The one-dimensional exponential model of Li–H

Four electrons on a continuous line repel by w(r) = exp(−r/3), in atomic units. Fixed nuclei of charges 3 and 1 at x = −0.5 and 0.5 attract each with v(x) = −3 exp(−|x + 0.5|/3) − exp(−|x − 0.5|/3). E is the lowest singlet. Nuclear repulsion is not included.

Bounds, including those on v, orbital energies and Onsager's cost, are rounded outwards (lower ones down, upper ones up). Gaps and the percentage recovered come from the printed numbers.

Cutting the line at ±13 with Neumann conditions can only lower E, and v ≥ −0.058 outside. With one, two, three or four electrons out there, their repulsion dropped and the rest bounded as below, the energy is at least −6.186 − 0.058 = −6.244, −5.246 − 2 × 0.058 = −5.362, −3.005 − 3 × 0.058 = −3.179 or −4 × 0.058 = −0.232. So a lower bound for |x| < 13 holds on the whole line, up to −6.244.

At the nuclei, v(−0.5) = −3 − exp(−1/3) = −3.717 and v(0.5) = −3 exp(−1/3) − 1 = −3.150. Inside the cuts, orbitals 1 to 6 have energies of at least −3.005, −2.098, −1.512, −1.080, −0.753, −0.503. Dropping w gives E ≥ −2 × 3.005 − 2 × 2.098 = −10.206.

Onsager: w is positive definite, so the four electrons with countercharges 1.7 and 1.2 at −0.5 and 0.5 have energy ≥ 0, self-terms included. In place of their repulsion, v becomes −1.3 exp(−|x + 0.5|/3) + 0.2 exp(−|x − 0.5|/3), at a cost of ½(4 + 1.7² + 1.2²)w(0) + 2.04w(1) ≤ 5.627. The new levels inside the cuts give E ≥ −2 × 0.758 − 2 × 0.360 − 5.627 = −7.863, recovering 65% of w's effect (about 3.60).

A preliminary trial state gives E ≤ −6.6. Bazley's inequality w ≥ P[P(w + c)⁻¹P]⁻¹P − c holds for any projection P and shift c > 0. If P keeps the orbital products with energy under the cutoff −6.6 + 6c, all others stay at or above −6.6, and a finite matrix gives the bound. Projected singly, the pairs in the orbitals (1,1,2,2), even or odd under exchange, would trade means for harmonic means:
pair | number | ⟨w⟩ | 1/⟨1/(w + 0.1)⟩ − 0.1
(1,1) even | 1 | 0.776 | 0.746
(1,2) odd | 3 | 0.650 − 0.081 ≈ 0.569 | 0.538
(1,2) even | 1 | 0.650 + 0.081 ≈ 0.731 | 0.691
(2,2) even | 1 | 0.616 | 0.537
First order is about −10.206 + 0.776 + 3 × 0.569 + 0.731 + 0.616 ≈ −6.376. The cutoff −6 keeps 170 singlets and gives −6.611. The best trial state's main configurations in the first eight orbitals have these uncertified weights.
orbitals | energy | in that matrix's lowest state | in the best trial state
(1,1,2,2) | −2 × 3.005 − 2 × 2.098 = −10.206 | 0.7051 | 0.7022
(1,1,2,4) | −2 × 3.005 − 2.098 − 1.080 = −9.188 | 0.2130 | 0.2145
(1,1,3,3) | −2 × 3.005 − 2 × 1.512 = −9.034 | 0.0336 | 0.0338
(1,2,2,3) | −3.005 − 2 × 2.098 − 1.512 = −8.713 | 0.0290 | 0.0296
(1,1,4,4) | −2 × 3.005 − 2 × 1.080 = −8.170 | 0.0073 | 0.0074
(1,1,2,6) | −2 × 3.005 − 2.098 − 0.503 = −8.611 | 0.0048 | 0.0046
(1,1,3,5) | −2 × 3.005 − 1.512 − 0.753 = −8.275 | 0.0041 | 0.0041
all others | – | 0.0031 | 0.0038

Rayleigh–Ritz with walls at ±13 gives upper bounds, and gaps are relative to w's effect, 3.60.
c | cutoff | Neumann states | lower | upper | gap | time
0.1 | −6 | 170 | −6.6109 | −6.6041 | 0.19% | 0.11 s
0.3 | −4.8 | 485 | −6.6077 | −6.6044 | 0.092% | 0.28 s
0.5 | −3.6 | 1225 | −6.6065 | −6.6046 | 0.053% | 0.92 s
So −6.6065 ≤ E ≤ −6.6046. The trial state has ⟨Σw⟩ ≈ 3.26 and largest natural occupations 1.996, 1.917, 0.080, 0.006, with 2.25 and 1.75 electrons nearest to x = −0.5 and 0.5.

Moving the two nuclei gives:
distance | nuclear repulsion | that plus E
0.5 | 3w(0.5) = 2.5394 | [−4.1696, −4.1662]
1 | 3w(1) = 2.14959 | [−4.4570, −4.4550]
1.5 | 3w(1.5) = 1.8196 | [−4.6495, −4.6464]
2.5 | 3w(2.5) = 1.3038 | [−4.8345, −4.8317]
The total falls at each step outwards.